A quadrilateral in the magnetic field B = 1.5

The vertices are (0, 0), (4, 0), (8, 3) and (4, 4). Bound the lowest eigenvalue λ₁ of the continuum (−i∇ − A)², with curl A = B and hard walls.

Bounds, including that on |A|, are rounded outwards (lower ones down, upper ones up). Percentages come from the printed bounds.

The flux is 1.5×16/2π = 3.82 quanta. Take A = B(0.2x − 0.6y + 0.4, 0.4x − 0.2y − 1.3).

corner | A/B | squared
(0, 0) | (0.4, −1.3) | 1.85
(4, 0) | (1.2, 0.3) | 1.53
(8, 3) | (0.2, 1.3) | 1.73
(4, 4) | (−1.2, −0.5) | 1.69

So |A| ≤ 1.37B, and by the triangle inequality no √λₙ moves faster than 1.37 per unit of B. If the bound so carried for level n exceeds Ritz value n − 1, Lehmann–Goerisch restores tight lower bounds below n. Each step thus spends at least one level. At B = 0, where Lehmann–Goerisch starts the chain from Liu's bound on a higher level, 1.5565 ≤ λ₁ ≤ 1.5566. Each row carries one bound to the next field, checks it against the Ritz value below it, and encloses λ₁ there.

at the old B | new B | carried bound | Ritz | λ₁
λ₂₄ ≥ 24.06 | 0.02 | (√24.06 − 0.0274)² ≥ 23.79 | λ₂₃ ≤ 23.08 | 1.556 to 1.557
λ₂₃ ≥ 22.86 | 0.05 | (√22.86 − 0.0411)² ≥ 22.46 | λ₂₂ ≤ 21.73 | 1.557 to 1.558
λ₂₂ ≥ 21.53 | 0.06 | (√21.53 − 0.0137)² ≥ 21.40 | λ₂₁ ≤ 20.96 | 1.557 to 1.558
λ₂₀ ≥ 20.36 | 0.1 | (√20.36 − 0.0548)² ≥ 19.86 | λ₁₉ ≤ 19.53 | 1.558 to 1.559
λ₁₉ ≥ 19.35 | 0.16 | (√19.35 − 0.0822)² ≥ 18.63 | λ₁₈ ≤ 18.40 | 1.561 to 1.562
λ₁₈ ≥ 18.24 | 0.19 | (√18.24 − 0.0411)² ≥ 17.89 | λ₁₇ ≤ 17.56 | 1.563 to 1.564
λ₁₇ ≥ 17.44 | 0.25 | (√17.44 − 0.0822)² ≥ 16.76 | λ₁₆ ≤ 16.62 | 1.569 to 1.570
λ₁₅ ≥ 16.31 | 0.36 | (√16.31 − 0.1507)² ≥ 15.11 | λ₁₄ ≤ 14.97 | 1.582 to 1.583
λ₁₄ ≥ 14.86 | 0.48 | (√14.86 − 0.1644)² ≥ 13.61 | λ₁₃ ≤ 13.56 | 1.603 to 1.604
λ₁₃ ≥ 13.46 | 0.51 | (√13.46 − 0.0411)² ≥ 13.16 | λ₁₂ ≤ 13.01 | 1.608 to 1.610
λ₁₂ ≥ 12.92 | 0.6 | (√12.92 − 0.1233)² ≥ 12.04 | λ₁₁ ≤ 11.94 | 1.628 to 1.630
λ₁₁ ≥ 11.89 | 0.7 | (√11.89 − 0.137)² ≥ 10.96 | λ₁₀ ≤ 10.84 | 1.654 to 1.655
λ₉ ≥ 10.59 | 0.86 | (√10.59 − 0.2192)² ≥ 9.211 | λ₈ ≤ 9.160 | 1.704 to 1.705
λ₈ ≥ 9.122 | 0.96 | (√9.122 − 0.137)² ≥ 8.313 | λ₇ ≤ 8.268 | 1.739 to 1.741
λ₇ ≥ 8.248 | 1.12 | (√8.248 − 0.2192)² ≥ 7.036 | λ₆ ≤ 6.979 | 1.804 to 1.805
λ₆ ≥ 6.952 | 1.22 | (√6.952 − 0.137)² ≥ 6.248 | λ₅ ≤ 6.201 | 1.849 to 1.850
λ₅ ≥ 6.193 | 1.34 | (√6.193 − 0.1644)² ≥ 5.401 | λ₄ ≤ 5.324 | 1.907 to 1.908
λ₄ ≥ 5.316 | 1.5 | (√5.316 − 0.2192)² ≥ 4.353 | λ₃ ≤ 3.951 | 1.99300 to 1.99304

After 18 steps with 536 quintic functions (4.6 s), 1.99300 ≤ λ₁ ≤ 1.99304, a width of 0.0092% of the magnetic shift, which is about 1.99304 − 1.5565 = 0.43654. Also 2.803 ≤ λ₂ ≤ 2.804 and 3.950 ≤ λ₃ ≤ 3.951. The Landau bound λ₁ ≥ B reaches 75% of λ₁, and the diamagnetic bound, which is the field-free 1.5565, reaches 78%. Uncertified, the field-free state has the position covariance C ≈ [0.638, 0.225; 0.225, 0.425], so its shift B² det C/tr C ≈ 0.467 in the best linear gauge is 1.07 times the true one.